Exactly solvable pieces for the spin-1/2 Heisenberg model on the rutile net, J = (1, 2/3)

Spins 1/2 sit on the infinite rutile net (six- and three-coordinated sites). Its 3D cell has six sites (A1, A2, B1 to B4), and B3(−1,1,0) is B3 shifted by (−1,1,0) cells. Each cell's twelve bonds form two symmetry classes:
class 1, J₁ = 1: A1–B1, A1–B4, A2–B2, A2–B3(−1,1,0) (making three-site paths)
class 2, J₂ = 2/3: A1–B2, A1–B2(0,0,−1), A1–B3, A1–B3(0,0,−1), A2–B1(−1,0,0), A2–B1(−1,0,1), A2–B4(0,1,0), A2–B4(0,1,1) (making one-dimensional strands)
H = Σ J Sᵢ·Sⱼ counts each bond once, with ħ = 1. Bound the ground-state energy per site, e.

Decimal bounds are rounded outwards (lower ones down, upper ones up). Gaps and percentages come from the printed numbers.

Let cₖ be the mean of ⟨S·S⟩ over class k. The classes have 2/3 and 4/3 bonds per site, so e = (2/3)c₁ + (8/9)c₂. An operator inequality on a small piece, averaged over its symmetry copies, constrains c₁ and c₂ in any state. Minimizing e under such constraints gives a lower bound. A piece's sites are numbered as listed, and a sum of spins shares its letter with its quantum number.

Single bonds allow −3/4 ≤ c₁, c₂ ≤ 1/4, so e ≥ −7/6, with the optimum c = (−3/4, −3/4).

Stars.
(a) On the four-arm star {A1, B1, B2, B3, B4}, K = S₂+S₃+S₄+S₅ and T = S₁+K give S₁·K = (1/2)T(T+1) − (1/2)K(K+1) − 3/8, with minimum −3/2 at (K, T) = (2, 3/2) (next −1 at (1, 1/2), then 0 at (0, 1/2)). Its bonds 1–2, 1–5 (class 1) and 1–3, 1–4 (class 2) give 2c₁ + 2c₂ ≥ −3/2, which the last optimum's −3 violates.
(b) On the six-arm star {A1, B1, B2, B3, B4, B2(0,0,−1), B3(0,0,−1)}, K = S₂+…+S₇ and T = S₁+K give S₁·K = (1/2)T(T+1) − (1/2)K(K+1) − 3/8, with minimum −2 at (K, T) = (3, 5/2) (next −3/2 at (2, 3/2), then −1 at (1, 1/2)). Its bonds 1–2, 1–5 (class 1) and 1–3, 1–4, 1–6, 1–7 (class 2) give 2c₁ + 4c₂ ≥ −2, which the last optimum's −9/2 violates.
By (a) and (b), e = (2/9)(2c₁ + 2c₂) + (1/9)(2c₁ + 4c₂) ≥ −1/3 − 2/9 = −5/9, now at c = (−1/2, −1/4).

Complete multipartite pieces.
(c) On the square {A1, A1(0,0,1), B2, B3} (opposite corners first), K = S₁+S₂, L = S₃+S₄ and T = K+L give K·L = (1/2)T(T+1) − (1/2)L(L+1) − (1/2)K(K+1), with minimum −2 at (K, L, T) = (1, 1, 0) (next −1 at (1, 1, 1)). Its four bonds of class 2 give 4c₂ ≥ −2, which the last optimum's −1 satisfies.
They gain nothing, as c = (−1/2, −1/4) still satisfies the one inequality kept for these pieces.

Trial states give upper bounds.
Put B1, B2, B3 and B4 down and A1 and A2 up in every cell. Then 4 of 4 and 8 of 8 bonds are antiparallel, so c = (−1/4, −1/4) and e ≤ −7/18 < −0.3888.
On each antiparallel bond, with i up and j down, now apply exp(−2iθ SˣᵢSʸⱼ), and write s = sin θ, u = cos θ. These gates commute, and a partner of spin S shortens a site's mean spin by u^(2S). Summing 2S over a site's partners gives m = 6 (A1, A2) and 3 (B1, B2, B3, B4). With g = uᵐ⁻¹, a gated bond's ⟨S·S⟩ is multiplied by gᵢgⱼ + s(gᵢ + gⱼ):
  c₁ = −(1/4)u⁷ − (1/4)su² − (1/4)su⁵
  c₂ = −(1/4)u⁷ − (1/4)su² − (1/4)su⁵
At s = 0.24, c ≈ (−0.311399, −0.311399) and e ≤ −0.4843.

Each row keeps the pieces above it, except in the last column. Gaps run from the exact fractions above to the −0.4843 of the gated state, relative to its magnitude.
pieces added | inequalities kept for these pieces (the strongest for each left side) | e ≥ | gap | e ≥ from these and single bonds
single bonds | 4 | −1.1667 | 141% | −1.1667
stars | 6 | −0.5556 | 15% | −0.5556
complete multipartite pieces | 1 | −0.5556 | 15% | −0.9445
The last column also rests on:
  for complete multipartite pieces, e = (2/3)c₁ + (2/9)(4c₂) ≥ −1/2 − 4/9 = −17/18
Of the inequalities kept in all rows together, four aren't printed above, as no bound in the table needs them.

So −0.5556 ≤ e ≤ −0.4843. The gated state leaves slack 0.2544 in (a) and 0.1316 in (b). Multiplied by 2/9 and 1/9, that is 79% and 21% of the gap of 0.0713. With e ≤ −0.4843, the inequalities above force c₁ ≤ −0.179; −0.411 ≤ c₂ ≤ 0.018.

Varying J₂ alone also uses:
  2c₁ ≥ −1, from equal weights on the two-arm star {A1, B1, B4}
  4c₂ ≥ −3/2, from equal weights on the four-arm star {A1, B2, B3, B2(0,0,−1), B3(0,0,−1)}
The bound is then a broken line:
J₂ | optimal c | e ≥
0 to 1 | (−1/2, −1/4) | −1/3 − (1/3)J₂
1 to 2 | (−1/4, −3/8) | −1/6 − (1/2)J₂